Stability against breakup of charges (+4, +1, −2, −3) of masses (10, 10, 2, 1)

Four point charges move in continuous three-dimensional space, with H = Σ pᵢ²/2mᵢ + Σᵢ<ⱼ qᵢqⱼ/rᵢⱼ and ħ = 1. Particles 1 to 4 have charges +4, +1, −2, −3 and masses 10, 10, 2, 1. E is the bottom of the spectrum, at zero total momentum. Labels such as 13 name groups of particles. Is there a bound state, and by how much?

All bounds are rounded outwards (lower ones down, upper ones up). Percentages come from the printed numbers and, except the first trial function's, are rounded down.

By the HVZ theorem the continuum starts at the lowest breakup into two fragments. A trial energy proves binding only against lower bounds on those. A fragment with no attraction counts as 0, and a pair with attraction −g/r and ν = 1/mᵢ + 1/mⱼ has −g²/(2ν). Triples are bounded below by a verified local energy (Barta) or by their pairs. Upper bounds come from Gaussians or from their own breakups. Rounded outwards:
13: g = 8, ν = 0.6, energy [−53.334, −53.333]
14: g = 12, ν = 1.1, energy [−65.455, −65.454]
23: g = 2, ν = 0.6, energy [−3.334, −3.333]
24: g = 3, ν = 1.1, energy [−4.091, −4.090]
123: [−53.442, −53.333], not shown to be below its pair 13
124: [−65.545, −65.454], not shown to be below its pair 14
134: [−80.269, −80.054], at least 22% below its pair 14
234: [−4.101, −4.090], not shown to be below its pair 24

The breakups are:
fragments | their charges | energy
134 + 2 | −1, +1 | [−80.269, −80.054]
14 + 23 | +1, −1 | [−68.789, −68.787]
124 + 3 | +2, −2 | [−65.545, −65.454]
13 + 24 | +2, −2 | [−57.425, −57.423]
123 + 4 | +3, −3 | [−53.442, −53.333]
234 + 1 | −4, +4 | [−4.101, −4.090]
12 + 34 | +5, −5 | 0
The lowest is 134 + 2. If the lowest breakup has oppositely charged fragments, their 1/r tail binds them. Here every breakup is of that type. So the system is bound whatever a trial function gives.

A first trial function is exp(−Σ aᵢⱼrᵢⱼ²), with a₁₃ = 38, a₁₄ = 17, a₂₃ = 0.67, a₂₄ = 0.36 and the rest zero. Its kinetic energy is (3/2)Σaν ≈ (3/2)(38 × 0.6 + 17 × 1.1 + 0.67 × 0.6 + 0.36 × 1.1) ≈ 63.4. Each ⟨1/r⟩ is √(8/(πΩ)), where Ω is the pair's resistance in a network of conductances aᵢⱼ: Ω₁₂ = 0.9892, Ω₁₃ = 0.02616, Ω₁₄ = 0.05803, Ω₂₃ = 0.9811, Ω₂₄ = 1.006, Ω₃₄ = 0.08348. The potential energy is 4 × 1.604 − 8 × 9.866 − 12 × 6.624 − 2 × 1.611 − 3 × 1.591 + 6 × 5.523 ≈ −126.9. The total, about −63.5, is 21% short of −80.269.

Sums of such Gaussians, with every aᵢⱼ locally optimized as a random search adds terms, under a growing cap on their widths, give in ball arithmetic the upper bounds U. Margins are relative, and rounded down.
Gaussians | U | margin below −80.269 | below −80.054 (no proof) | seconds
1 | −64.1 | −20.2% | −20.0% | 0.02
3 | −77.2 | −3.83% | −3.57% | 0.08
8 | −80.7 | 0.536% | 0.806% | 0.3
20 | −81.565 | 1.61% | 1.88% | 1
60 | −81.757 | 1.85% | 2.12% | 2.8
200 | −81.779 | 1.88% | 2.15% | 12

U first passes −80.269 with eight Gaussians. The system is bound, by at least 1.51. A separate splitting of H into triples gives E ≥ −83.91, so the binding energy is at most 3.86.

In the last trial state (⟨1/r⟩ is rounded so as to raise the energy, and ⟨r⟩ is uncertified):
pairs | qᵢqⱼ | ⟨1/r⟩ | ⟨r⟩ | ⟨r⟩ of the pair alone
12 | +4 | 2.7609 | 0.458 | –
13 | −8 | 10.791 | 0.150 | 0.113
14 | −12 | 8.8686 | 0.178 | 0.138
23 | −2 | 2.8359 | 0.469 | 0.450
24 | −3 | 2.8150 | 0.477 | 0.550
34 | +6 | 5.3779 | 0.249 | –